Low levels of a Cornell potential with a softened coupling for charmonium, bounded by tangent power laws

In the continuum in three dimensions, H = −0.625∇² + V(r), in GeV and GeV⁻¹, for two quarks of mass 1.6, with V(r) = −0.6(1 − e^(−4r))/r + 0.16r. A level (n,ℓ) has n radial nodes and angular momentum ℓ. Bound (0,0), (0,1), (0,2), (1,1), (1,2), (0,4), (2,1), (1,3) and (3,0), with errors relative to each level's kinetic energy.

Bounds are rounded outwards (lower ones down, upper ones up). Errors and gaps come from the printed numbers.

Here V′ = 0.6/r² + 0.16 + (−0.6/r² − 2.4/r)e^(−4r) is positive, and V″ = 1.2(1 + 4r + 8r²)e^(−4r)/r³ − 1.2/r³. If V is a convex function of h(r), each tangent c + a h lies below V and bounds every level from below, by min–max. Concavity gives upper bounds. Any contact radius t is valid. The tables round the best t, and give the tangent's a and c, the level in the potential a h, and the bound that results. Errors are measured from the middle of the node count's intervals, in the last table.

For h = −1/r, rV″ + 2V′ = 0.32 + 9.6e^(−4r) is positive, so V is convex in h. Then a = 0.6 + 0.16t² + (−0.6 − 2.4t)e^(−4t) and c = 0.32t − 2.4e^(−4t). The Coulomb levels give E ≥ c − 0.4a²/N², with N = n + ℓ + 1. This is best where t³V′ = 0.04t(15 + 4t²) − 0.6t(1 + 4t)e^(−4t) equals 1.25N².
level | N | t | a | c | level of a h | lower | error
(0,0) | 1 | 1.39 | 0.8940 | 0.4356 | −0.3197 | 0.115 | 35%
(0,1) | 2 | 2.8 | 1.8543 | 0.8960 | −0.3438 | 0.552 | 24%
(0,2) | 3 | 3.8 | 2.9104 | 1.2160 | −0.3765 | 0.839 | 19%
(1,1) | 3 | 3.8 | 2.9104 | 1.2160 | −0.3765 | 0.839 | 49%
(1,2) | 4 | 4.8 | 4.2864 | 1.5360 | −0.4593 | 1.076 | 41%
(0,4) | 5 | 5.6 | 5.6176 | 1.7920 | −0.5049 | 1.287 | 13%
(2,1) | 4 | 4.8 | 4.2864 | 1.5360 | −0.4593 | 1.076 | 62%
(1,3) | 5 | 5.6 | 5.6176 | 1.7920 | −0.5049 | 1.287 | 35%
(3,0) | 4 | 4.8 | 4.2864 | 1.5360 | −0.4593 | 1.076 | 79%

For h = r², rV″ − V′ = −1.8/r² − 0.16 + (1.8/r² + 7.2/r + 9.6)e^(−4r) is negative, so V is concave in h. Then a = 0.02(15 + 4t²)/t³ − 0.3(1 + 4t)e^(−4t)/t³ and c = −0.9/t + 0.08t + (0.9/t + 1.2)e^(−4t). The oscillator gives E ≤ c + M√(0.625a), with M = 4n + 2ℓ + 3. This is best where t³V′ = 0.04t(15 + 4t²) − 0.6t(1 + 4t)e^(−4t) equals 0.3125M².
level | M | t | a | c | level of a h | upper | error
(0,0) | 3 | 2.1 | 0.07042 | −0.2602 | 0.6294 | 0.370 | 41%
(0,1) | 5 | 3.3 | 0.03259 | −0.0087 | 0.7136 | 0.705 | 18%
(0,2) | 7 | 4.3 | 0.022378 | 0.1347 | 0.8278 | 0.963 | 11%
(1,1) | 9 | 5.2 | 0.017518 | 0.2429 | 0.9417 | 1.185 | 25%
(1,2) | 11 | 6 | 0.014722 | 0.3300 | 1.0552 | 1.386 | 19%
(0,4) | 11 | 6 | 0.014722 | 0.3300 | 1.0552 | 1.386 | 6.2%
(2,1) | 13 | 6.7 | 0.012938 | 0.4017 | 1.1690 | 1.571 | 25%
(1,3) | 13 | 6.7 | 0.012938 | 0.4017 | 1.1690 | 1.571 | 15%
(3,0) | 15 | 7.4 | 0.011551 | 0.4704 | 1.2745 | 1.745 | 30%

For h = −1/√r, rV″ + 3V′/2 = −0.3/r² + 0.24 + (0.3/r² + 1.2/r + 9.6)e^(−4r) is positive, so V is convex in h. Then a = 0.08(15 + 4t²)/√t − 1.2(1 + 4t)e^(−4t)/√t and c = 0.6/t + 0.48t + (−0.6/t − 4.8)e^(−4t). By scaling, E ≥ c + 0.625ε(1.6a)^(4/3), where ε is a node-count bound for −∇² − 1/√r.
level | ε | t | a | c | level of a h | lower | error
(0,0) | −0.43805 | 1.58 | 1.57762 | 1.1288 | −0.9410 | 0.187 | 14%
(0,1) | −0.28662 | 2.9 | 2.28491 | 1.59885 | −1.00888 | 0.589 | 14%
(0,2) | −0.22151 | 3.9 | 3.0722 | 2.0258 | −1.1571 | 0.868 | 12%
(1,1) | −0.20981 | 4.2 | 3.3399 | 2.1589 | −1.2251 | 0.933 | 29%
(1,2) | −0.17682 | 5.1 | 4.2169 | 2.5656 | −1.4090 | 1.156 | 26%
(0,4) | −0.15918 | 5.7 | 4.85737 | 2.8413 | −1.5315 | 1.309 | 8.5%
(2,1) | −0.16942 | 5.3 | 4.42573 | 2.6572 | −1.4399 | 1.217 | 37%
(1,3) | −0.15424 | 5.9 | 5.0800 | 2.9337 | −1.5754 | 1.358 | 23%
(3,0) | −0.16171 | 5.6 | 4.7477 | 2.7951 | −1.5092 | 1.285 | 45%

For h = r, V″ = 1.2(1 + 4r + 8r²)e^(−4r)/r³ − 1.2/r³ is negative, so V is concave in h. Then a = 0.6/t² + 0.16 + (−0.6/t² − 2.4/t)e^(−4t) and c = (1.2/t + 2.4)e^(−4t) − 1.2/t. By scaling, E ≤ c + 0.625ε(1.6a)^(2/3), where ε is a node-count bound for −∇² + r.
level | ε | t | a | c | level of a h | upper | error
(0,0) | 2.3382 | 1.96 | 0.31564 | −0.6111 | 0.9268 | 0.316 | 25%
(0,1) | 3.3613 | 3.2 | 0.218592 | −0.3750 | 1.0429 | 0.668 | 8.1%
(0,2) | 4.2482 | 4.2 | 0.19401 | −0.2857 | 1.2173 | 0.932 | 3.7%
(1,1) | 4.8845 | 4.9 | 0.184989586 | −0.2449 | 1.3558 | 1.111 | 9.1%
(1,2) | 5.6298 | 5.7 | 0.17847 | −0.2105 | 1.5258 | 1.316 | 5.2%
(0,4) | 5.7945 | 5.9 | 0.177236 | −0.20339 | 1.56319 | 1.3598 | 1.2%
(2,1) | 6.2077 | 6.3 | 0.17512 | −0.1905 | 1.6613 | 1.471 | 7.8%
(1,3) | 6.3322 | 6.5 | 0.17420 | −0.1846 | 1.6887 | 1.505 | 3.3%
(3,0) | 6.7868 | 7 | 0.17224 | −0.1714 | 1.7963 | 1.625 | 10%

A validated node count gives the true levels. They are shown with the gap between the best bounds above, the uncertified kinetic energy and mean radius, and the local power 1 + rV″/V′ there:
level | E between | envelope gap | ⟨T⟩ | ⟨r⟩ | power
(0,0) | 0.2327 and 0.2328 | 38% | 0.336 | 1.90 | −0.002
(0,1) | 0.6386 and 0.6387 | 22% | 0.361 | 3.13 | 0.45
(0,2) | 0.9169 and 0.9170 | 16% | 0.412 | 4.15 | 0.64
(1,1) | 1.0683 and 1.0684 | 38% | 0.468 | 4.81 | 0.72
(1,2) | 1.2891 and 1.2892 | 31% | 0.518 | 5.65 | 0.79
(0,4) | 1.35370 and 1.35371 | 9.7% | 0.524 | 5.87 | 0.80
(2,1) | 1.4265 and 1.4266 | 45% | 0.569 | 6.24 | 0.82
(1,3) | 1.4862 and 1.4863 | 26% | 0.570 | 6.43 | 0.83
(3,0) | 1.5606 and 1.5607 | 55% | 0.616 | 6.85 | 0.85

Of the eight steps between these levels in order of energy, the envelopes prove (0,0) < (0,1), (0,1) < (0,2), (0,2) < (1,1) and (1,1) < (1,2). Convexity in −1/r itself (Baumgartner–Grosse–Martin) puts (1,1) above (0,2), (2,1) above (1,2), (1,3) above (0,4) and (3,0) above (2,1), in fact by 0.15, 0.14, 0.13 and 0.13. Concavity in r² puts (1,2) below (0,4) and (2,1) below (1,3), in fact by 0.065 and 0.060.